One- and two-photon Jaynes–Cummings model with a Stark term: bounds on ⟨a†a⟩

A doublet (σz = ±1, σ₊ = σ₋† = |↑⟩⟨↓|) couples to an untruncated oscillator a. In units of a's quantum,
H = a†a + 1.5σz − 0.1σz a†a + 0.25(a²σ₊ + a†²σ₋) + 0.8(aσ₊ + a†σ₋).
Enclose ⟨a†a⟩ in the lowest of the states that H connects to |1,↓⟩ (one quantum).

Bounds are rounded outwards (lower ones down, upper ones up), and pivots are rounded down. Widths come from the printed numbers.

a²σ₊ annihilates |1,↓⟩, and aσ₊ and a†²σ₋ alternately generate |1,↓⟩, |0,↑⟩, |2,↓⟩, |1,↑⟩, |3,↓⟩, …. In this chain d(n) = ⟨n|H|n⟩ and β(n) = ⟨n−1|H|n⟩², counting sites from 0.
|j+1,↓⟩: d(2j) = (j+1) − 1.5 + 0.1(j+1) = 1.1j − 0.4, β(2j) = 0.0625j(j+1).
|j,↑⟩: d(2j+1) = j + 1.5 − 0.1j = 0.9j + 1.5, β(2j+1) = 0.64(j+1).
Thus d = −0.4, 1.5, 0.7, 2.4, 1.8, 3.3, 2.9, 4.2, … and β = 0, 0.64, 0.125, 1.28, 0.375, 1.92, 0.75, 2.56, ….

The lowest state is a trial state for H + εa†a, whose lowest level therefore obeys E(ε) ≤ E(0) + ε⟨a†a⟩. So E(0) is needed from above, and E(±ε) from below. The state ψ = (200, −77, 28, −11, 3, −1) has Σψ² = 46844 and Σdψ² = −16000 + 8893.5 + 548.8 + 290.4 + 16.2 + 3.3 = −6247.8, and the links subtract 2(15400√0.64 + 2156√0.125 + 308√1.28 + 33√0.375 + 3√1.92) ≥ 26910.1, so ⟨H⟩ ≤ (−6247.8 − 26910.1)/46844 ≤ −0.7078. Its own value of a†a, (40000 + 1568 + 121 + 27 + 2)/46844 ≈ 0.891, is no bound.

For ε = 0.05, d(2j) = 1.15j − 0.35 and d(2j+1) = 0.95j + 1.5. For any weight q > 0, a link can lower the energy by at most qψ(n)² + (β/q)ψ(n−1)², by a completed square. So H ≥ diag R, with R(n) = d(n) − q(n) − β(n+1)/q(n+1) and q(0) = 0. The weights q(2j) = 0.25(j+1) and q(2j+1) = 0.5(j+1) give, for n ≥ 1,
R(2j) = 1.15j − 0.35 − 0.25(j+1) − 1.28 = 0.9j − 1.88,
R(2j+1) = 0.95j + 1.5 − 0.5(j+1) − 0.25(j+1) = 0.2j + 0.75.
Beyond site 5, R(n) ≥ R(6) = 0.82 ≥ x = −0.6636, so there the pivots of H − x, eliminated inwards by p(n) = d(n) − x − β(n+1)/p(n+1), are at least q(n). From q(6) = 1, rounding down:
p(5): 4.0636 − 0.75/1 → 3.3136
p(4): 2.6136 − 1.92/3.3136 → 2.0341
p(3): 3.1136 − 0.375/2.0341 → 2.9292
p(2): 1.4636 − 1.28/2.9292 → 1.0266
p(1): 2.1636 − 0.125/1.0266 → 2.0418
p(0): 0.3136 − 0.64/2.0418 → 0.0001
All are positive, so E(0.05) ≥ −0.6636.

For ε = −0.05, d(2j) = 1.05j − 0.45 and d(2j+1) = 0.85j + 1.5. The same q gives R(2j) = 0.8j − 1.98 and R(2j+1) = 0.1j + 0.75. Beyond site 5, R(n) ≥ R(6) = 0.42 ≥ x = −0.7527, and from q(6) = 1:
p(5): 3.9527 − 0.75/1 → 3.2027
p(4): 2.4027 − 1.92/3.2027 → 1.8032
p(3): 3.1027 − 0.375/1.8032 → 2.8947
p(2): 1.3527 − 1.28/2.8947 → 0.9105
p(1): 2.2527 − 0.125/0.9105 → 2.1154
p(0): 0.3027 − 0.64/2.1154 → 0.0001
So E(−0.05) ≥ −0.7527.

Hence ⟨a†a⟩ ≥ (−0.6636 + 0.7078)/0.05 = 0.884 and ⟨a†a⟩ ≤ (−0.7078 + 0.7527)/0.05 = 0.898. With more digits in the energies, and ⟨a†a⟩ ≈ 0.891 as the scale:
last site kept | ε | lower | upper | width/⟨a†a⟩
2 | ±0.1 | 0.34 | 2.17 | 2.1
2 | ±0.01 | −6.9 | 9.4 | 18
2 | ±0.001 | −80 | 82 | 182
5 | ±0.1 | 0.885 | 0.898 | 0.015
5 | ±0.01 | 0.8877 | 0.8943 | 0.0074
5 | ±0.001 | 0.864 | 0.918 | 0.061
10 | ±0.1 | 0.885 | 0.897 | 0.013
10 | ±0.01 | 0.8903 | 0.8915 | 0.0013
10 | ±0.001 | 0.89082 | 0.89094 | 1.3e-4

The curvature −E″(0) ≈ 0.11 adds about 0.11|ε| to the width at small ε, while errors in the energies are divided by |ε|. From the row with last site 10 and ε = ±0.001, 0.89082 ≤ ⟨a†a⟩ ≤ 0.89094.